Sharing out the kinetic energy in H₅⁴⁺ as a piece of the body-centred cubic lattice

Nuclei 1–5, each of charge 1, are fixed at (0,0,1), (1,1,0), (1,1,2), (1,1,4) and (2,2,3), in units of 1.5/√3. An electron in ℝ³, at distances r₁, …, r₅ from them, has H = −½Δ − 1/r₁ − … − 1/r₅ in atomic units. How well do fragments of fewer than 5 nuclei bound its ground energy E from below?

Bounds are rounded outwards (lower ones down, upper ones up). Gaps, and the percentages of them closed, come from the printed bounds.

The point group C₂h makes the sites within {1,5} and {2,4} equivalent. The distances are
site | to 1 | to 2 | to 3 | to 4 | to 5
1 | 0 | 1.5 | 1.5 | 2.87 | 3
2 | 1.5 | 0 | 1.73 | 3.46 | 2.87
3 | 1.5 | 1.73 | 0 | 1.73 | 1.5

If H is an average of Hamiltonians with charges on fewer sites, E is at least the average of their ground energies, since H's ground state is a trial state for each of these fragments. If each fragment's weight is shared among its images under C₂h, it's enough to match the total charges 2 on {1,5}, 2 on {2,4} and 1 on {3}. Single atoms do best with charge 5 each and the weights 2/5, 2/5 and 1/5, which gives E ≥ −12.5. For more sites, a search with linear programs picks weights, and charges in steps of 0.5. Beyond pairs it skips some sets of sites, favouring the most spread out. Pairs are certified in spheroidal coordinates, larger fragments by Birman–Schwinger.

With nearest-neighbour pairs:
−½Δ − 2/r₁ − 3/r₂ (sites 1.5 apart) ≥ −5.871, weight 2/3
−½Δ − 2/r₁ − 3/r₃ (sites 1.5 apart) ≥ −5.871, weight 1/3
The charges add up: (2/3)(2) + (1/3)(2) = 2 on {1,5}; (2/3)(3) = 2 on {2,4}; (1/3)(3) = 1 on {3}. So E ≥ −(2/3)(5.871) − (1/3)(5.871) ≥ −5.871.

With all pairs:
−½Δ − 2.5/r₁ − 2.5/r₅ (sites 3 apart) ≥ −3.983, weight 2/5
−½Δ − 2.5/r₂ − 2.5/r₃ (sites 1.73 apart) ≥ −4.805, weight 2/5
−½Δ − 2.5/r₂ − 2.5/r₄ (sites 3.46 apart) ≥ −3.857, weight 1/5
The charges add up: (2/5)(5) = 2 on {1,5}; (2/5)(2.5) + (1/5)(5) = 2 on {2,4}; (2/5)(2.5) = 1 on {3}. So E ≥ −(2/5)(3.983) − (2/5)(4.805) − (1/5)(3.857) ≥ −4.287.

With triples:
−½Δ − 1.5/r₁ − 1.5/r₂ − 2/r₅ (sites 1.5, 3, 2.87 apart) ≥ −3.122, weight 1/4
−½Δ − 1.5/r₁ − 1/r₃ − 1.5/r₅ (sites 1.5, 3, 1.5 apart) ≥ −2.576, weight 1/4
−½Δ − 2/r₁ − 1.5/r₃ − 2/r₅ ≥ −4.044, weight 3/32
−½Δ − 2/r₂ − 1.5/r₃ − 2/r₄ (sites 1.73, 3.46, 1.73 apart) ≥ −3.709, weight 13/32
The charges add up: (1/4)(3.5) + (1/4)(3) + (3/32)(4) = 2 on {1,5}; (1/4)(1.5) + (13/32)(4) = 2 on {2,4}; (1/4)(1) + (3/32)(1.5) + (13/32)(1.5) = 1 on {3}. So E ≥ −(1/4)(3.122) − (1/4)(2.576) − (3/32)(4.044) − (13/32)(3.709) ≥ −3.311.

With quadruples:
−½Δ − 1/r₁ − 1/r₂ − 1/r₃ − 1.5/r₄ (sites 1.5, 1.5, 2.87, 1.73, 3.46, 1.73 apart) ≥ −2.676, weight 8/33
−½Δ − 1.5/r₁ − 1.5/r₂ − 1.5/r₃ − 2/r₄ ≥ −4.366, weight 2/11
−½Δ − 1/r₁ − 1/r₂ − 1/r₃ − 1.5/r₅ (sites 1.5, 1.5, 3, 1.73, 2.87, 1.5 apart) ≥ −2.785, weight 16/33
−½Δ − 1.5/r₁ − 1.5/r₂ − 1.5/r₄ − 1.5/r₅ (sites 1.5, 2.87, 3, 3.46, 2.87, 1.5 apart) ≥ −3.457, weight 1/11
The charges add up: (8/33)(1) + (2/11)(1.5) + (16/33)(2.5) + (1/11)(3) = 2 on {1,5}; (8/33)(2.5) + (2/11)(3.5) + (16/33)(1) + (1/11)(3) = 2 on {2,4}; (8/33)(1) + (2/11)(1.5) + (16/33)(1) = 1 on {3}. So E ≥ −(8/33)(2.676) − (2/11)(4.366) − (16/33)(2.785) − (1/11)(3.457) ≥ −3.108.

All 5 nuclei together, with 13 Sturmian shells each, give −2.9629 ≤ E ≤ −2.9596 in 2.6 s. Gaps are measured from −2.9596.
fragments | site sets tried | lower | gap/(−E) | previous gap closed | added time
atoms | 3 | −12.5 | 322% | – | –
nearest-neighbour pairs | 2 | −5.871 | 98% | 69% | 0.2 s
all pairs | 6 | −4.287 | 45% | 54% | 0.3 s
triples | 5 | −3.311 | 12% | 74% | 13 s
quadruples | 3 | −3.108 | 5.0% | 58% | 20 s

By weight, the chosen pairs are 2.58 apart, against 2.17 over all 10 pairs. Searching again without one pair and its equivalents takes −4.287 to −4.402 for {1,5}, −4.389 for {2,3} and −4.329 for {2,4}. The pair bound lets each fragment choose its own state, with these uncertified moments:
state | ⟨−½Δ⟩ | ⟨1/r⟩ at 1,5 | ⟨1/r⟩ at 2,4 | ⟨1/r⟩ at 3
{1,5}, charges 2.5, 2.5 | 3.01 | 1.40 | – | –
{2,3}, charges 2.5, 2.5 | 2.73 | – | 1.51 | 1.51
{2,4}, charges 2.5, 2.5 | 3.07 | – | 1.39 | –
all 5 | 0.84 | 0.706 | 0.617 | 1.16
On average they pay 2.91 of kinetic energy for 7.20 of attraction, where the real state pays 0.84 for 3.8.

The nuclei repel by at least 5.139, so the −4.287 from all pairs, unlike the atoms' bound, puts this geometry above −0.5, the energy of hydrogen and 4 distant bare nuclei.